Temple and Schur bounds for Fe₄ as a sulfide-bridged cubane

Sites 1, 2, 4 are Fe³⁺ (s = 5/2); site 3 is Fe²⁺ (s = 2). H = Σ J Sᵢ·Sⱼ over 6 bonds (model values, cm⁻¹):
J = 400 on 1–2, 1–4
J = 350 on 2–4
J = 100 on 1–3, 3–4
J = 90 on 2–3
Bound E(S), the lowest energy of total spin S, and find the ground state's spin.

Bounds are rounded outwards (lower ones down, upper ones up), and the squared elements w and the terms of Schur's sum are rounded up. Errors and differences come from the printed numbers.

With S(…) summing spins, H is H₀ = 350 S₂·S₄ + 400 S₁·S(2,4) + 100 S(1,2,4)·S₃ plus V = −10 S₂·S₃. If S(2,4) and S(1,2,4) have spins a and b, H₀ has Kambe's levels ε = −25 a(a+1) + 150 b(b+1) + 50 S(S+1) − 5112.5. Also −10 S₂·S₃ ≥ −10×(5/2)×2 = −50.

By Weyl, a sector's nth level is at least its nth ε − 50; ρ is this bound for n = 2. Its first Kambe state has ⟨H⟩ = η ≥ E, where each bond of V adds J × projection factors × the dot product of the groups it joins. V's squared elements w to other states follow from 6j symbols, and only nonzero ones are listed. Temple gives E ≥ η − Σw/(ρ − η) if η < ρ. The Schur complement gives E ≥ L if L < ρ and Σ w/(ε − 50 − L) ≤ η − L.

S = 3/2, 17 multiplets: (a, b) = (3, 1/2) at ε = −5112.5, (2, 1/2) at −4962.5, (4, 3/2) at −4862.5, (3, 3/2) at −4662.5, …
  η = −5112.5 − 10×(4/3)×(−3/2) = −5092.5, and ρ = −5012.5.
  To (2, 1/2) at −4962.5: w = 10²×27/4 = 675
  To (4, 3/2) at −4862.5: w = 10²×30/7 < 428.6
  To (3, 3/2) at −4662.5: w = 10²×5/2 = 250
  To (2, 3/2) at −4512.5: w = 10²×27/28 < 96.43
  Temple: E ≥ −5092.5 − 1450.03/80 ≥ −5110.63.
  Schur: L = −5103.03 works, as 675/90.53 + 428.6/190.53 + 250/390.53 + 96.43/540.53 ≤ 7.457 + 2.25 + 0.641 + 0.179 = 10.527 ≤ 10.53.

S = 1/2, 10 multiplets: (a, b) = (4, 3/2) at ε = −5012.5, (3, 3/2) at −4812.5, (2, 3/2) at −4662.5, (1, 3/2) at −4562.5, …
  η = −5012.5 − 10×(−9/2) = −4967.5, and ρ = −4862.5.
  To (3, 3/2) at −4812.5: w = 10²×27/7 < 385.8
  To (5, 5/2) at −4512.5: w = 10²×11/18 < 61.12
  To (4, 5/2) at −4262.5: w = 10²×1/2 = 50
  To (3, 5/2) at −4062.5: w = 10²×2/63 < 3.175
  Temple: E ≥ −4967.5 − 500.095/105 ≥ −4972.27.
  Schur: L = −4971.28 works, as 385.8/108.78 + 61.12/408.78 + 50/658.78 + 3.175/858.78 ≤ 3.547 + 0.15 + 0.076 + 0.004 = 3.777 ≤ 3.78.

Diagonalization certifies −5100.3869 ≤ E(3/2) ≤ −5100.3868. Errors from that upper end, relative to η − E ≈ −5092.5 + 5100.3868 = 7.8868, with Schur and Ritz keeping the lowest Kambe states exactly:
  Weyl: ≥ −5162.5 (788%)
  Temple: ≥ −5110.63 (130%)
  1 state: ≥ −5103.03 (34%), ≤ −5092.5 (100%)
  2 states: ≥ −5101.10 (9.0%), ≤ −5097.88 (32%)
  3 states: ≥ −5100.56 (2.2%), ≤ −5099.42 (12%)
  5 states: ≥ −5100.3895 (0.034%), ≤ −5100.349 (0.48%)
  9 states: ≥ −5100.3869 (<0.01%), ≤ −5100.3866 (<0.01%)

For other spins Weyl gives E(5/2) ≥ −4912.5 from (3, 1/2), E(7/2) ≥ −4312.5 from (4, 3/2), E(9/2) ≥ −3362.5 from (5, 5/2), and no less for the rest. So S = 3/2 is lowest, by between −4971.28 + 5100.3868 = 129.1068 and −4967.5 + 5100.3869 = 132.8869 cm⁻¹.